Bounds on the magnetization curve of the spin-1 Heisenberg antiferromagnet on a partly triangle-decorated ruby lattice, J = (1/3, 1, 1)

Spins 1 sit on the infinite ruby lattice with an extra site joined to both ends of each bond of one kind. Its 2D cell has twelve sites (A1 to A6, B1 to B6), and A6(0,1) is A6 shifted by (0,1) cells. Each cell's 24 bonds form three symmetry classes:
class 1, J₁ = 1/3: A1–A2, A1–A3, A2–A3, A4–A5, A4–A6, A5–A6 (original bonds, making triangles)
class 2, J₂ = 1: A1–A5, A1–A6(0,1), A2–A4, A2–A6(1,0), A3–A4(0,1), A3–A5(1,0) (original bonds, making hexagons)
class 3, J₃ = 1: A1–B1, A1–B4(0,1), A2–B3, A2–B5(1,0), A3–B2, A3–B6, A4–B3, A4–B6(0,−1), A5–B1, A5–B2(−1,0), A6–B4, A6–B5 (making dodecagons)
H = Σ J Sᵢ·Sⱼ − h Σ Sᶻᵢ counts each bond once, with ħ = 1. Bound the ground-state energy per site e at every h ≥ 0, and the field h* at which all spins become polarized.

Decimal bounds and ranges are rounded outwards (lower ends down, upper ends up). Gaps and the trial energy's size come from the rounded bounds.

Let c₁, c₂, c₃ be the mean of ⟨S·S⟩ over each class, and m that of ⟨Sᶻ⟩, which by site letter is m = (1/2)m(A) + (1/2)m(B). Then e = (1/6)c₁ + (1/2)c₂ + c₃ − hm. A piece with total spin T has Tᶻ ≤ T, so any rising line under its levels, plotted against T, is an operator inequality in Tᶻ. Averaged over the piece's symmetry copies, it holds for these means in any state. S₁, S₂, … are a piece's spins as listed, and a sum of spins shares its letter with its quantum number.

The bond A1–A2 has levels −2, −1, 1 at T = 0, 1, 2, so c₁ ≥ max[−2, 2m(A) − 2, 4m(A) − 3].
The bond A1–A5 likewise gives c₂ ≥ max[−2, 2m(A) − 2, 4m(A) − 3].
The bond A1–B1 likewise gives c₃ ≥ max[−2, m(A) + m(B) − 2, 2m(A) + 2m(B) − 3].
(a) On the triangle {A1, A5, B1}, T = S₁+S₂+S₃ gives S₁·S₂ + S₁·S₃ + S₂·S₃ = (1/2)T(T+1) − 3. Its lowest level for each T is −3, −2, 0, 3 at T = 0, 1, 2, 3, and Tᶻ averages to 2m(A) + m(B). So
  c₂ + 2c₃ ≥ max[−3, 2m(A) + m(B) − 3, 4m(A) + 2m(B) − 4, 6m(A) + 3m(B) − 6].
(b) The triangle {A1, A2, A3} has the levels of (a), and Tᶻ averages to 3m(A). So
  3c₁ ≥ max[−3, 3m(A) − 3, 6m(A) − 4, 9m(A) − 6].
(c) On the bow tie {A1, A5, B1, A6(0,1), B4(0,1)}, K = S₂+S₃, L = S₄+S₅, M = K+L and T = S₁+M give S₁·M + S₄·S₅ + S₂·S₃ = (1/2)T(T+1) − (1/2)M(M+1) + (1/2)L(L+1) + (1/2)K(K+1) − 5. Its lowest level for each T is −5, −5, −4, −3, 1, 6 at T = 0, 1, 2, 3, 4, 5, and Tᶻ averages to 3m(A) + 2m(B). So
  2c₂ + 4c₃ ≥ max[−5, 3m(A) + 2m(B) − 6, 12m(A) + 8m(B) − 15, 15m(A) + 10m(B) − 19].

Minimizing e under these, with c₁ ≤ 1, c₂ ≤ 1, c₃ ≤ 1, |m(A)| ≤ 1 and |m(B)| ≤ 1, gives a broken line:
h | optimal c₁, c₂, c₃ | optimal m(A), m(B) | e ≥
0 to 3/2 | −1, 1/6, −4/3 | −1/3, 1 | −17/12 − (1/3)h
3/2 to 13/3 | −1, 0, −1 | 0, 1 | −7/6 − (1/2)h
13/3 to 14/3 | −2/3, 0, −1/3 | 1/3, 1 | −4/9 − (2/3)h
14/3 to 20/3 | −1/3, 0, 0 | 1/2, 1 | −1/18 − (3/4)h
20/3 to 7 | 0, 1/3, 1/3 | 2/3, 1 | 1/2 − (5/6)h
above 7 | 1, 1, 1 | 1, 1 | 5/3 − h
As e is concave in h, and its slope is at least −1, only the corners need proof, each by a positive combination of the inequalities. For example:
  h = 0: e = (1/6)c₁ + (1/2)(c₂ + 2c₃) ≥ −1/6 − 5/4 = −17/12
  h = 14/3: e = (4/3)(−m(B)) + (1/2)(c₂ + 2c₃ − 4m(A) − 2m(B)) + (1/6)(c₁ − 2m(A)) ≥ −4/3 − 2 − 2/9 = −32/9
  h = 7: e = 2(−m(B)) + (1/2)(c₂ + 2c₃ − 6m(A) − 3m(B)) + (1/6)(c₁ − 3m(A)) ≥ −2 − 3 − 1/3 = −16/3

Trial states give upper bounds. In the cone state the spins have azimuth 0° at A1, 120° at A2, 240° at A3, 0° at A4, 120° at A5, 240° at A6, 240° at B1, 0° at B2, 240° at B3, 120° at B4, 0° at B5, 120° at B6 in every cell, and one polar angle θ. So e ≤ −(5/6) sin²θ + (5/3) cos²θ − h cos θ, which is least at cos θ = (1/5)h, up to 1.
State 1 has A1 and A4 down and the rest up: c₁ = −1/3, c₂ = −1/3, c₃ = 1/3 and m = 2/3, so e ≤ 1/9 − (2/3)h.
State 2 has all spins up: c₁ = 1, c₂ = 1, c₃ = 1 and m = 1, so e ≤ 5/3 − h.

The pieces are added one at a time below. Gaps are relative to 0.833, the size of the trial energy at h = 0. The last column is what the inequalities allow once e is at most the trial energy, before that is rounded.
h | e ≥ from bonds | with (a) | with (b) | with (c) | e ≤ | gap | m over its saturated value
0 | −3.334 | −1.834 | −1.667 | −1.417 | −0.833 (cone) | 70% | ≤ 0.58
1 | −3.334 | −2.084 | −1.917 | −1.750 | −0.933 (cone) | 98% | ≤ 0.72
2 | −3.334 | −2.334 | −2.167 | −2.167 | −1.233 (cone) | 112% | ≤ 0.82
3 | −3.834 | −2.834 | −2.667 | −2.667 | −1.888 (state 1) | 94% | 0.15 to 0.87
4 | −4.334 | −3.334 | −3.167 | −3.167 | −2.555 (state 1) | 73% | 0.28 to 0.93
5 | −4.834 | −3.917 | −3.806 | −3.806 | −3.333 (state 2) | 57% | 0.40 to 1.00
6 | −5.334 | −4.667 | −4.556 | −4.556 | −4.333 (state 2) | 27% | 0.60 to 1.00

Above h = 7 the lower bound equals the polarized state's energy, so h* ≤ 7. The cone is lower than that state up to h = 5. Small tilts εu, with u = 6, −5, −5, 6, −5, −5, 0, 0, 0, 0, 0, 0 on A1, A2, A3, A4, A5, A6, B1, B2, B3, B4, B5, B6 and reversed with each step along the first axis, do better. As Σ(uᵢ − uⱼ)² is 484, 684 and 344 by class, they change a cell's energy by ε²/2 times hΣSᵢuᵢ² − ΣJSᵢSⱼ(uᵢ − uⱼ)² = 172h − 3568/3, which is negative for h < 892/129. So 6.914 ≤ h* ≤ 7.000.